Ground-state bootstrap of a pair of double wells

On the whole of ℝ², with ħ = 1, H = 0.5p_x² + 0.125p_y² + V and
  V = −(x² + y²) + 0.5(x⁴ + y⁴) + 3(x − y)² − 0.25(x + y).
Bound the ground energy E₀ on both sides.

Bounds, including derived ones, are rounded outwards (lower ones down, upper ones up). Widths and growth factors come from the printed numbers, and keep two significant digits.

Expanded, V = 0.5x⁴ + 0.5y⁴ + 2x² − 6xy + 2y² − 0.25x − 0.25y. The partial derivatives of V are
  V_x = 2x³ + 4x − 6y − 0.25
  V_y = 2y³ − 6x + 4y − 0.25
Stationarity, ⟨[H, O]⟩ = 0, gives
  O = xp_x: ⟨p_x²⟩ = 2⟨x⁴⟩ + 4⟨x²⟩ − 6⟨xy⟩ − 0.25⟨x⟩
  O = yp_y: ⟨p_y²⟩ = 8⟨y⁴⟩ − 24⟨xy⟩ + 16⟨y²⟩ − ⟨y⟩
  O = p_x: 2⟨x³⟩ + 4⟨x⟩ − 6⟨y⟩ − 0.25 = 0
  O = p_y: 2⟨y³⟩ − 6⟨x⟩ + 4⟨y⟩ − 0.25 = 0
So E₀ = ⟨ε⟩, with ε = 1.5x⁴ + 1.5y⁴ + 4x² − 12xy + 4y² − 0.375x − 0.375y.

Every state has ⟨O†O⟩ ≥ 0, and the ground state also has ⟨O†[H, O]⟩ ≥ 0, as O cannot lower its energy. For O = ∂_x + W, with a polynomial W, these are ⟨P⟩ ≥ 0 and ⟨N⟩ ≥ 0, where
  P = xV_x + W² − W_x, N = ½V_xx − 2WV_x + 0.5W_x² + 0.125W_y², and likewise in the other variables, with their own ⟨p²⟩ from above as the first term of P.

From below:
  O = ∂_x − 0.5 + 2.2x − 2.1y + 0.3x² + 0.2y²: P₁ = 2.09x⁴ + 0.12x²y² + 0.04y⁴ + 1.32x³ − 1.26x²y + 0.88xy² − 0.84y³ + 8.54x² − 15.24xy + 4.21y² − 3.05x + 2.1y − 1.95
  O = ∂_y − 1.9 − 2.2x + 2.4y + 0.9x² + y²: P₂ = 0.81x⁴ + 1.8x²y² + 9y⁴ − 3.96x³ + 4.32x²y − 4.4xy² + 4.8y³ + 1.42x² − 34.56xy + 17.96y² + 8.36x − 12.12y + 1.21
  ε − 0.5P₁ − 0.125P₂ = 0.35375x⁴ − 0.285x²y² + 0.355y⁴ − 0.165x³ + 0.09x²y + 0.11xy² − 0.18y³ − 0.4475x² − 0.06xy − 0.35y² + 0.105x + 0.09y + 0.82375
This equals 0.32 + vᵀGv, where the positive pivots of G's Gaussian elimination show that it is a sum of squares:
  v = (y², x², y, x, 1), G = [0.355, −0.1425, −0.09, 0.055, −0.2; −0.1425, 0.35375, 0.045, −0.0825, −0.25; −0.09, 0.045, 0.05, −0.03, 0.045; 0.055, −0.0825, −0.03, 0.0525, 0.0525; −0.2, −0.25, 0.045, 0.0525, 0.50375], pivots ≈ 0.36, 0.30, 0.027, 0.024, 0.0085
Hence E₀ ≥ 0.32.

From above:
  O = ∂_x + 2.7x − 0.853y: N₃ = −10.8x⁴ + 3.412x³y − 18.6x² + 39.224xy − 10.236y² + 1.35x − 0.4265y + 5.735951125
  O = ∂_y − 0.853x + 5.18y: N₄ = 3.412xy³ − 20.72y⁴ − 10.236x² + 68.984xy − 38.44y² − 0.4265x + 2.59y + 5.7178545
  −ε − 0.19N₃ − 0.095N₄ − 0.08V_x + 0.06V_y = 0.552x⁴ − 0.64828x³y − 0.32414xy³ + 0.4684y⁴ − 0.16x³ + 0.12y³ + 0.50642x² − 2.00604xy + 1.59664y² − 0.5209825x + 0.929985y − 1.62802689125
This equals −1.88 + vᵀGv:
  v = (y², xy, x², y, x, 1), G = [0.4684, −0.16207, −0.25, 0.06, 0.06, 0.07; −0.16207, 0.5, −0.32414, −0.06, 0.1, 0.03; −0.25, −0.32414, 0.552, −0.1, −0.08, −0.15; 0.06, −0.06, −0.1, 1.45664, −1.03302, 0.4649925; 0.06, 0.1, −0.08, −1.03302, 0.80642, −0.26049125; 0.07, 0.03, −0.15, 0.4649925, −0.26049125, 0.25197310875], pivots ≈ 0.47, 0.44, 0.039, 1.2, 0.028, 0.019
Hence E₀ ≤ 1.88.

Give weight 1 to x and y and weight 2 to each momentum. Both conditions, for all O up to a total weight, and stationarity, for products of two such O, form a semidefinite program in the moments. Its least and greatest ⟨H⟩ bound E₀, and its duals are checked exactly. The width between the bounds is relative to the zero-point energy, E₀ − min V ≈ 2.23.

constraints | free moments | lower | upper | width | seconds
⟨V⟩ with position moments only | 14 | −1.5148 | none | — | 0.01
weight 2, without ⟨O†[H, O]⟩ ≥ 0 | 11 | 0.38 | none | — | 0.02
weight 2 (8 operators) | 17 | 0.38 | 1.36 | 0.44 | 0.03
weight 3 (16 operators) | 35 | 0.7083 | 1.08 | 0.17 | 0.1
weight 4 (30 operators) | 52 | 0.712052 | 0.7172 | 0.0023 | 0.6
weight 5 (50 operators) | 85 | 0.71209198 | 0.7120966 | 2.1×10⁻⁶ | 3
weight 6 (80 operators) | 115 | 0.71209216 | 0.71209217 | 4.5×10⁻⁹ | 18

Trial states give E₀ ≤ 0.86 (Hartree product) and E₀ ≤ 0.71209217 (44 oscillator states a variable). The bootstrap's upper bound passes the first at weight 4.

With constraints left out at weight 4, each bound's distance from the opposite end of the best interval, [0.71209216, 0.71209217], grows by the factor in brackets:

restriction | lower | upper
momenta appear in no product | 0.699 (×330) | 1.33 (×120)
no product of two momenta | 0.71175 (×8.5) | 0.798 (×17)
⟨O†O⟩ only without momenta | 0.50 (×5300) | 1.02 (×60)
⟨O†[H, O]⟩ ≥ 0 only to weight 3, stationarity kept | 0.7098 (×57) | 1.06 (×68)
no O of weight 4 acts on x | 0.71133 (×19) | 0.84 (×25)

The same constraints bound other means. The further columns are uncertified.

mean of | certified at weight 4 | a loose optimum at weight 2, without ⟨O†[H, O]⟩ ≥ 0 | Hartree product state
x | [0.790, 0.802] | 0.061 | 0.87
y | [0.817, 0.830] | 0.063 | 0.90
x² | [0.8607, 0.8640] | 1.06 | 0.92
y² | [0.8145, 0.8184] | 0.96 | 0.88
xy | [0.7358, 0.7394] | 0.89 | 0.78
x⁴ | [1.3052, 1.3118] | 1.13 | 1.37
p_x² | [1.4405, 1.4431] | 1.12 | 1.53

The covariance of x and y is in [0.070, 0.094], so they are correlated. The variance of y is at least 0.125, so the dipole sum rule makes its polarizability at least 16 × 0.125² ≥ 0.250. The harmonic approximation min V + ½Σω, with min V ≈ −1.515 and ω ≈ 1.30, 3.42, gives 0.845, which is provably too high.